Exactly solvable pieces for the spin-3/2 Heisenberg model on the stacked kagome lattice, J = (1, 3/4)

Spins 3/2 sit on the infinite stacked kagome lattice (identical layers directly above each other). Its 3D cell has three sites (A1 to A3), and A2(0,1,0) is A2 shifted by (0,1,0) cells. Each cell's nine bonds form two symmetry classes:
class 1, J₁ = 1: A1–A2, A1–A2(0,1,0), A1–A3, A1–A3(−1,1,0), A2–A3, A2–A3(−1,0,0) (in a layer, making sheets)
class 2, J₂ = 3/4: A1–A1(0,0,1), A2–A2(0,0,1), A3–A3(0,0,1) (between layers, making chains)
H = Σ J Sᵢ·Sⱼ counts each bond once, with ħ = 1. Bound the ground-state energy per site, e.

Decimal bounds are rounded outwards (lower ones down, upper ones up). Gaps and percentages come from the printed numbers.

Let cₖ be the mean of ⟨S·S⟩ over class k. The classes have 2 and 1 bonds per site, so e = 2c₁ + (3/4)c₂. An operator inequality on a small piece, averaged over its symmetry copies, constrains c₁ and c₂ in any state. Minimizing e under such constraints gives a lower bound. A piece's sites are numbered as listed, and a sum of spins shares its letter with its quantum number.

Single bonds allow −15/4 ≤ c₁, c₂ ≤ 9/4, so e ≥ −165/16, with the optimum c = (−15/4, −15/4).

Stars.
(a) On the four-arm star {A1, A2, A3, A2(0,1,0), A3(−1,1,0)}, K = S₂+S₃+S₄+S₅ and T = S₁+K give S₁·K = (1/2)T(T+1) − (1/2)K(K+1) − 15/8, with minimum −21/2 at (K, T) = (6, 9/2) (next −9 at (5, 7/2), then −15/2 at (4, 5/2)). Its four bonds of class 1 give 4c₁ ≥ −21/2, which the last optimum's −15 violates.
(b) On the six-arm star {A1, A2, A3, A1(0,0,1), A1(0,0,−1), A2(0,1,0), A3(−1,1,0)}, K = S₂+…+S₇ and T = S₁+K give S₁·K = (1/2)T(T+1) − (1/2)K(K+1) − 15/8, with minimum −15 at (K, T) = (9, 15/2) (next −27/2 at (8, 13/2), then −12 at (7, 11/2)). Its bonds 1–2, 1–3, 1–6, 1–7 (class 1) and 1–4, 1–5 (class 2) give 4c₁ + 2c₂ ≥ −15, which the last optimum's −45/2 violates.
By (a) and (b), e = (1/8)(4c₁) + (3/8)(4c₁ + 2c₂) ≥ −21/16 − 45/8 = −111/16, now at c = (−21/8, −9/4).

Simplices.
(c) On the triangle {A1, A2, A3}, T = S₁+S₂+S₃ gives S₁·S₂ + S₁·S₃ + S₂·S₃ = (1/2)T(T+1) − 45/8, with minimum −21/4 at T = 1/2 (next −15/4 at 3/2, then −5/4 at 5/2). Its three bonds of class 1 give 3c₁ ≥ −21/4, which the last optimum's −63/8 violates.
The new optimum also rests on a piece of an earlier kind.
(d) On the two-arm star {A1, A1(0,0,1), A1(0,0,−1)}, K = S₂+S₃ and T = S₁+K give S₁·K = (1/2)T(T+1) − (1/2)K(K+1) − 15/8, with minimum −6 at (K, T) = (3, 3/2) (next −9/2 at (2, 1/2), then −7/2 at (3, 5/2)). Its two bonds of class 2 give 2c₂ ≥ −6, which the last optimum's −9/2 satisfies.
By (d) and (c), e = (3/8)(2c₂) + (2/3)(3c₁) ≥ −9/4 − 7/2 = −23/4, now at c = (−7/4, −3).

Complete multipartite pieces gain nothing, as c = (−7/4, −3) still satisfies the one inequality kept for these pieces: 2c₁ + 2c₂ ≥ −12, from equal weights on the square {A1, A2(0,0,1), A2, A1(0,0,1)} (opposite corners first).

Pieces with weighted inner bonds.
(e) On the 7-site piece {A1, A1(0,0,1), A1(0,0,−1), A2, A3, A2(0,1,0), A3(−1,1,0)}, K = S₄+S₅, L = S₆+S₇, M = S₂+S₃+K+L and T = S₁+M give 4S₁·M + 3S₆·S₇ + 3S₄·S₅ = 2T(T+1) − 2M(M+1) + (3/2)L(L+1) + (3/2)K(K+1) − 30, with minimum −105/2 at (K, L, M, T) = (1, 1, 5, 7/2), (1, 2, 6, 9/2) and (2, 2, 7, 11/2) (next −99/2), up to swapping like groups of sites. Its bonds 1–4, 1–5, 1–6, 1–7, 4–5, 6–7 (class 1) and 1–2, 1–3 (class 2), counted with their weights, give 22c₁ + 8c₂ ≥ −105/2, which the last optimum's −125/2 violates.
By (d) and (e), e = (1/88)(2c₂) + (1/11)(22c₁ + 8c₂) ≥ −3/44 − 105/22 = −213/44, now at c = (−57/44, −3).

Trial states give upper bounds.
Point the spins in a plane, with A1 at 0°, A2 at 120°, A3 at 240°, and turn them by 0°, 0° and 180° per cell along the three axes. Then c₁ = (9/4)cos 120° and c₂ = (9/4)cos 180°, so e ≤ −63/16 = −3.9375.
Put A3 down and A1 and A2 up, reversing with each step along the third axis. Then 4 of 6 and 3 of 3 bonds are antiparallel, so c = (−3/4, −9/4) and e ≤ −51/16 = −3.1875.
On each antiparallel bond, with i up and j down, now apply exp(−2iθ SˣᵢSʸⱼ), and write s = sin θ, u = cos θ. These gates commute, and a partner of spin S shortens a site's mean spin by u^(2S). Summing 2S over a site's partners gives m = 12 (A1, A2) and 18 (A3). With g = uᵐ⁻¹, a gated bond's ⟨S·S⟩ is multiplied by gᵢgⱼ + s(gᵢ + gⱼ), and any other's by u^(2S) for each partner that its ends don't share:
  c₁ = (3/4)u¹⁸ − (3/2)u²⁸ − (3/2)su¹¹ − (3/2)su¹⁷
  c₂ = −(3/2)u²² − (3/4)u³⁴ − 3su¹¹ − (3/2)su¹⁷
At s = 0.09, c ≈ (−0.896586, −2.408958) and e ≤ −3.5998.

Each row keeps the pieces above it, except in the last column. Gaps run from the exact fractions above to the −63/16 of the coplanar state, relative to its magnitude.
pieces added | inequalities kept for these pieces (the strongest for each left side) | e ≥ | gap | e ≥ from these and single bonds
single bonds | 4 | −10.3125 | 162% | −10.3125
stars | 6 | −6.9375 | 76% | −6.9375
simplices | 1 | −5.7500 | 46% | −6.3125
complete multipartite pieces | 1 | −5.7500 | 46% | −9.1875
pieces with weighted inner bonds | 18 | −4.8410 | 23% | −4.8410
The last column also rests on:
  11c₁ + 8c₂ ≥ −153/4, from weights 4 (1–2, 1–3, 1–4, 1–5) and 3 (4–5) on the 5-site piece {A1, A1(0,0,1), A1(0,0,−1), A2, A3}
  for simplices, e = (3/4)c₂ + (2/3)(3c₁) ≥ −45/16 − 7/2 = −101/16
  for complete multipartite pieces, e = (5/4)c₁ + (3/8)(2c₁ + 2c₂) ≥ −75/16 − 9/2 = −147/16
  for pieces with weighted inner bonds, e = (1/176)(11c₁ + 8c₂) + (31/352)(22c₁ + 8c₂) ≥ −153/704 − 3255/704 = −213/44
Of the inequalities kept in all rows together, 19 aren't printed above, as no bound in the table needs them.

So −4.8410 ≤ e ≤ −3.9375. The coplanar state, with c = (−9/8, −9/4), leaves slack 3/2 in (d) and 39/4 in (e). Multiplied by 1/88 and 1/11, that is 2% and 98% of the gap of 159/176. With e ≤ −63/16, single bonds and the lettered inequalities force −1.750 ≤ c₁ ≤ −0.843; −3.000 ≤ c₂ ≤ −0.583.

Varying J₂ alone also uses:
  22c₁ ≥ −69/2, from weights 4 (1–2, 1–3, 1–4, 1–5) and 3 (2–3, 4–5) on the bow tie {A1, A2, A3, A2(0,1,0), A3(−1,1,0)}
The bound is then a broken line:
J₂ | optimal c | e ≥
0 to 8/11 | (−69/44, −9/4) | −69/22 − (9/4)J₂
8/11 to 2 | (−57/44, −3) | −57/22 − 3J₂